Periodic minorants for the fluxonium potential 0.25φ² + 2 cos φ − cos 2φ

A Josephson junction shunted by an inductor, at half a flux quantum, has H = 4n² + V in units of its charging energy, with V = 0.25φ² + 2 cos φ − cos 2φ. Here n = −i d/dφ, and φ runs over the whole line. Bound the two lowest levels, E₀ and E₁.

Bounds, including those on π² and E₁ − E₀, are rounded outwards (lower ones down, upper ones up). Gaps come from the printed numbers.

Replacing the cosines by −3 leaves an oscillator of frequency 2, so E₀ ≥ −2.00 and E₁ ≥ 0. To do better, take a whole number M, put z = cos(φ/M), and keep the first J of the positive terms in φ² = M²[2(1 − z) + (1/3)(1 − z)² + (4/45)(1 − z)³ + …], for |φ| ≤ πM. Neumann cuts at ±πM only lower the levels, so in each parity the lesser of the inner level and the least V outside is a lower bound. With M = 2, V > 6.8 outside, as π² > 9.8, and J = 1 gives V ≥ −8z⁴ + 12z² − 2z − 1 inside. The inner problem's lowest even and odd states ψ have the sign of a factor G, so μₜ = ∫zᵗGψ dφ are moments of a positive measure (Handy and Bessis). Write (H − E)Gh(z) = GR, with primes for d/dz. Then ∫GRψ dφ = 0 is their recursion.
For E₀, with G = 1 and μ₀ = 1:
  R = (z² − 1)h″ + zh′ + (−8z⁴ + 12z² − 2z − 1 − E)h
  −8μₜ₊₄ + 12μₜ₊₂ − 2μₜ₊₁ + [(t + 1)(t − 1) − E]μₜ − t(t − 1)μₜ₋₂ = 0
  μ₄ = −0.125 − 0.125E − 0.25μ₁ + 1.5μ₂
  μ₅ = −0.125Eμ₁ − 0.25μ₂ + 1.5μ₃
  μ₆ = (−7 − 3E − 6μ₁ + 42μ₂ − 2Eμ₂ − 4μ₃)/16
At E = 0.99,
  h = −z⁶ + z⁵ + 4z⁴ − 2.15z³ − 5.84z² + 3.13z + 5.77
  h′ = −6z⁵ + 5z⁴ + 16z³ − 6.45z² − 11.68z + 3.13
  h″ = −30z⁴ + 20z³ + 48z² − 12.9z − 11.68
  R = 8z¹⁰ − 8z⁹ − 44z⁸ + 31.2z⁷ + 58.71z⁶ − 35.83z⁵ − 25.9z⁴ + 14.1685z³ + 3.2416z² − 1.7387z + 0.1977
R is positive for −1 < z < 1, with minimum 0.029 at z ≈ −0.585. As h > 0 too, the local energy E + R/h exceeds E, and E₀ > 0.99 (Barta).
For E₁, with G = sin(φ/4) and μ₀ = 1:
  R = (z² − 1)h″ + (2z + 1)h′ + (−8z⁴ + 12z² − 2z − 0.75 − E)h
  −8μₜ₊₄ + 12μₜ₊₂ − 2μₜ₊₁ + [0.25(2t + 3)(2t − 1) − E]μₜ + tμₜ₋₁ − t(t − 1)μₜ₋₂ = 0
  μ₄ = (−3 − 4E − 8μ₁ + 48μ₂)/32
  μ₅ = (4 + 5μ₁ − 4Eμ₁ − 8μ₂ + 48μ₃)/32
  μ₆ = (−25 − 12E − 8μ₁ + 186μ₂ − 8Eμ₂ − 16μ₃)/64
At E = 1.46,
  h = −z⁶ + 30z⁵ + 40z⁴ − 60z³ − 70z² + 88z + 103.1
  h′ = −6z⁵ + 150z⁴ + 160z³ − 180z² − 140z + 88
  h″ = −30z⁴ + 600z³ + 480z² − 360z − 140
  R = 8z¹⁰ − 240z⁹ − 332z⁸ + 842z⁷ + 940.21z⁶ − 676.3z⁵ − 653.2z⁴ + 168.6z³ + 135.9z² − 4.68z + 0.149
R is positive for −1 < z < 1, with minimum 0.11 at z ≈ 0.0167. Also h > 0, so E₁ > 1.46.

The table has the best bounds found for other M and J too, each with an exactly checked h. Diagonalization guides the choice of M, E and the highest moment, and the times leave out the lower orders run first. The gap is from E₀'s lower bound to its best upper bound, which is given below, relative to E₁ − E₀ ≈ 0.719.

M | J | highest moment in either parity | E₀ ≥ | E₁ ≥ | gap | seconds
2 | 1 | 16 | 1.03 | 1.54 | 0.38 | 0.3
2 | 2 | 16 | 1.220 | 1.85 | 0.12 | 0.3
3 | 1 | 20 | 1.19 | 1.82 | 0.16 | 0.4
3 | 3 | 24 | 1.3007 | 2.0150 | 0.0056 | 0.6
4 | 4 | 40 | 1.30460 | 2.02351 | 2.1×10⁻⁴ | 2
5 | 8 | 48 | 1.304753530 | 2.02386151 | 7.6×10⁻⁸ | 5

For M = 3 and J = 3 the potential is −32z⁶ + 48z⁴ + 7.8z³ − 16.65z² − 12.6z + 6.45. Moments up to z⁸, z¹², z¹⁶, z²⁰ and z²⁴ give E₀ ≥ −0.5, 1.17, 1.275, 1.2998 and 1.3007.

From above, a Gaussian of variance v, and φ times it, have the energies
  1/v + 0.25v + 2 exp(−0.5v) − exp(−2v)
  3/v + 0.75v + 2(1 − v) exp(−0.5v) − (1 − 4v) exp(−2v)

oscillator states of each parity | v | E₀ ≤ | E₁ ≤
1 | 4 | 1.53 | 2.95
4 | 1 | 1.3066 | 2.0280
12 | 1 | 1.30475370 | 2.02386174
45 | 0.8 | 1.304753585 | 2.02386170

So the best bounds put the transition energy E₁ − E₀ in [0.719107925, 0.719108170].